Bosons with three-body repulsion on the chain of linked squares at filling 1/2

Each site of the infinite chain of linked squares (rings ABAB, each joined to the next by a link between A sites) holds any number of bosons, n = b†b. An A site (1/2 of all) has 2 ring bonds and 1 link bond, and a B site has 2 ring bonds.
H = −Σ_ring K_ij − ¼ Σ_link K_ij + Σ u_i, with K_ij = b_i†b_j + h.c. and u = −2n(n − 1) + (20/3)n(n − 1)(n − 2).
Bound e, the lowest energy per site at mean density ⟨n⟩ = 1/2.

Bounds and percentage ranges are rounded outwards (lower ends down, upper ends up), and the tail's coefficients down. Gaps and other percentages come from the printed numbers.

Anderson's bound writes H as a sum of overlapping cluster Hamiltonians h, each at least its lowest level. A chemical potential handles the density: replacing u by v = u + 3.35n shifts e by 1.675. Each h conserves N = Σ n, so small N can be diagonalized (levels at or near the minimum are rounded down, to certified floors). For the tail of large N, h is bounded by a sum of one-site floors, since ±K_ij ≤ n_i + n_j.
A ring bond, from A to B, has h = −K₁₂ + (4/9)v₁ + ½v₂. On |0, 2⟩, |1, 1⟩, |2, 0⟩ it is [1.35, −√2, 0; −√2, 1139/360, −√2; 0, −√2, 1.2]. For N = 0…4 the lowest levels are 0, 0.578, 0.005, 0.683, 1.867. For whole n the floor is (80/27)n³ − (88/9)n² + (986/135)n ≥ 20n − 2074/45 on A and (10/3)n³ − 11n² + 8.3416n ≥ 20n − 43.9752 on B, so h ≥ 20N − 90.065, which is at least 9.935 from N = 5 on.
A link bond has h = −¼K₁₂ + (1/9)(v₁ + v₂). On |1, 1⟩, |2, 0⟩ (symmetrized) it is [67/90, −1/2; −1/2, 0.3]. For N = 0…4 the lowest levels are 0, 0.122, −0.025, 0.127, 0.42. For whole n the floor is (20/27)n³ − (22/9)n² + (493/270)n ≥ 3n − 6.2 on each end, so h ≥ 3N − 12.4, which is at least 2.6 from N = 5 on.
So e ≥ −1.675 + 0 + 1/4 × (−0.025) ≥ −1.682.

For the star of bonds around an A site, let h be 0.87u + 2.43n at the centre, plus the mean of 0.54u + 1.82n − 1.4K over its 2 ring neighbours, plus 0.01u + 0.08n − 0.125K for its link neighbour. For N = 0…5 the lowest levels are 0, 0.067, −0.0076, −0.002, 0.001, 0.109, and none is below 0.248 from there to N = 10. For whole n the floor is 5.8n³ − 19.14n² + 14.245n ≥ 2n − 5.67 on the centre, 1.8n³ − 5.94n² + 4.35n ≥ 2n − 4.66 on each of 2 tips and (1/15)n³ − 0.22n² + (13/120)n ≥ 2n − 6.82 on one tip, so h ≥ 2N − 21.81, which is at least 0.19 from N = 11 on.
For the star of bonds around a B site, let h be 0.46u + 1.23n at the centre, plus the mean of 0.12u + 0.54n − 0.6K over its 2 ring neighbours. For N = 0…6 the lowest levels are 0, 0.109, −0.0031, 0.013, 0.055, 0.343, 0.774. For whole n the floor is (46/15)n³ − 10.12n² + (461/60)n ≥ 2n − 4.58 on the centre and 0.4n³ − 1.32n² + 0.89n ≥ 2n − 4.41 on each of 2 tips, so h ≥ 2N − 13.4, which is at least 0.6 from N = 7 on.
The stars add up to H with u replaced by u + 3.05n, so e ≥ −1.525 + 1/2 × (−0.0076) + 1/2 × (−0.0031) ≥ −1.531.

Trial states bound e from above. The best Gutzwiller product of one-site states that was found has probabilities P(0), P(1), … ≈ 0.615, 0.240, 0.144, 0.001, <0.001, … with |⟨b⟩| = 0.66 on A, and 0.655, 0.220, 0.124, 0.001, <0.001, … with |⟨b⟩| = 0.63 on B. From its unrounded amplitudes, on-site energy −0.521 and hopping −0.887 give e ≤ −1.408. Products of clusters of 2 sites, holding 1/2 of the ring bonds, give −1.422. Matrix-product states of bond dimension 2, 4, 8 and 12 give −1.436, −1.462, −1.466 and −1.469.

In the table, a cluster's bonds first have equal weights within a class, each with its share of its ends. Then each u, n and bond gets its own weight. The chemical potential is optimized for every entry. Sectors up to the listed N (lower for a row's smaller clusters) are certified one by one, on symmetric states, which hold the lowest level by Perron–Frobenius. A double star is a bond and every bond that touches it. 'With all neighbours' adds every adjacent site, and all bonds among them. A ball of radius 2 has the sites within two steps of one, and their bonds. Gaps from the reweighted bounds to −1.469 are relative to T = 0.864, the size of the hopping energy in the matrix-product state.
clusters | sites | N ≤ | states in the largest sector | e ≥ (equal) | e ≥ (reweighted) | gap | seconds
bonds | 2, 2 | 24 | 25 | −1.680 | −1.676 | 24% | 0.2
stars | 4, 3 | 10 | 161 | −1.551 | −1.528 | 6.8% | 0.4
4-rings + link bonds | 4, 2 | 10 | 91 | −1.526 | −1.515 | 5.3% | 0.2
double stars | 5, 6 | 15 | 2508 | −1.526 | −1.497 | 3.2% | 4
bonds with all neighbours | 5, 6 | 15 | 2508 | −1.516 | −1.488 | 2.2% | 2
4-rings with all neighbours | 6 | 18 | 9526 | −1.484 | −1.481 | 1.4% | 6
balls of radius 2 | 7, 6 | 21 | 93093 | −1.496 | −1.480 | 1.3% | 170

Once averaged over the lattice's symmetries, a state has the same ⟨n⟩, ⟨u⟩ and ⟨K⟩ throughout each class, and reweighting exploits that. The optimum of the equally weighted balls of radius 2 has these uncertified averages:
part | averages | its best share of the class's u or K
α: 1 A site of degree 3 | ⟨n⟩ = 0.46, ⟨u⟩ = −0.58 | 0.44
β: 2 B sites of degree 2 | ⟨n⟩ = 0.47, ⟨u⟩ = −0.59 | 0.80
γ: 1 A site of degree 3 | ⟨n⟩ = 0.77, ⟨u⟩ = −1.03 | 0.10
δ: 1 A site of degree 2 | ⟨n⟩ = 0.61, ⟨u⟩ = −0.83 | 0.31
ε: 2 B sites of degree 1 | ⟨n⟩ = 0.60, ⟨u⟩ = −0.83 | 0.05
2 ring bonds α–β | ⟨K⟩ = 0.75 | 0.44
1 link bond α–γ | ⟨K⟩ = 0.34 | 0.86
2 ring bonds β–δ | ⟨K⟩ = 0.87 | 0.35
2 ring bonds γ–ε | ⟨K⟩ = 1.15 | 0.06
ζ: 2 B sites of degree 2 | ⟨n⟩ = 0.39, ⟨u⟩ = −0.48 | 0.15
η: 2 A sites of degree 3 | ⟨n⟩ = 0.44, ⟨u⟩ = −0.54 | 0.15
κ: 2 A sites of degree 1 | ⟨n⟩ = 0.26, ⟨u⟩ = −0.31 | <0.01
4 ring bonds ζ–η | ⟨K⟩ = 0.68 | 0.15
2 link bonds η–κ | ⟨K⟩ = 0.51 | 0.14
After reweighting, ⟨u⟩ = −0.66 to −0.65 on A sites, ⟨u⟩ = −0.59 to −0.58 on B sites, ⟨K⟩ = 0.82 on ring bonds and ⟨K⟩ = 0.71 on link bonds. Leaving the weights of n, of u or of the bonds unoptimized gives −1.490, −1.488 or −1.489. With all weights free, also making equivalent sites agree on every P(n) up to n = 4 adds nothing visible. Thus −1.480 ≤ e ≤ −1.469, and the Gutzwiller bound is too high by 7.0% to 8.4% of T.

With the hopping scaled by s, using reweighted bonds with all neighbours:
s | e ≥ | Gutzwiller e ≤ | its largest |⟨b⟩|
1/4 | −1.032 | −0.999 | 0
1/2 | −1.127 | −1.034 | 0.48
3/4 | −1.283 | −1.198 | 0.62
5/4 | −1.714 | −1.637 | 0.68
3/2 | −1.950 | −1.875 | 0.69
2 | −2.443 | −2.365 | 0.70
As e is concave in s, the true hopping energy at s = 1 is at least (−1.95 + 1.469)/0.5 = −0.962 and at most (−1.469 + 1.283)/0.25 = −0.744.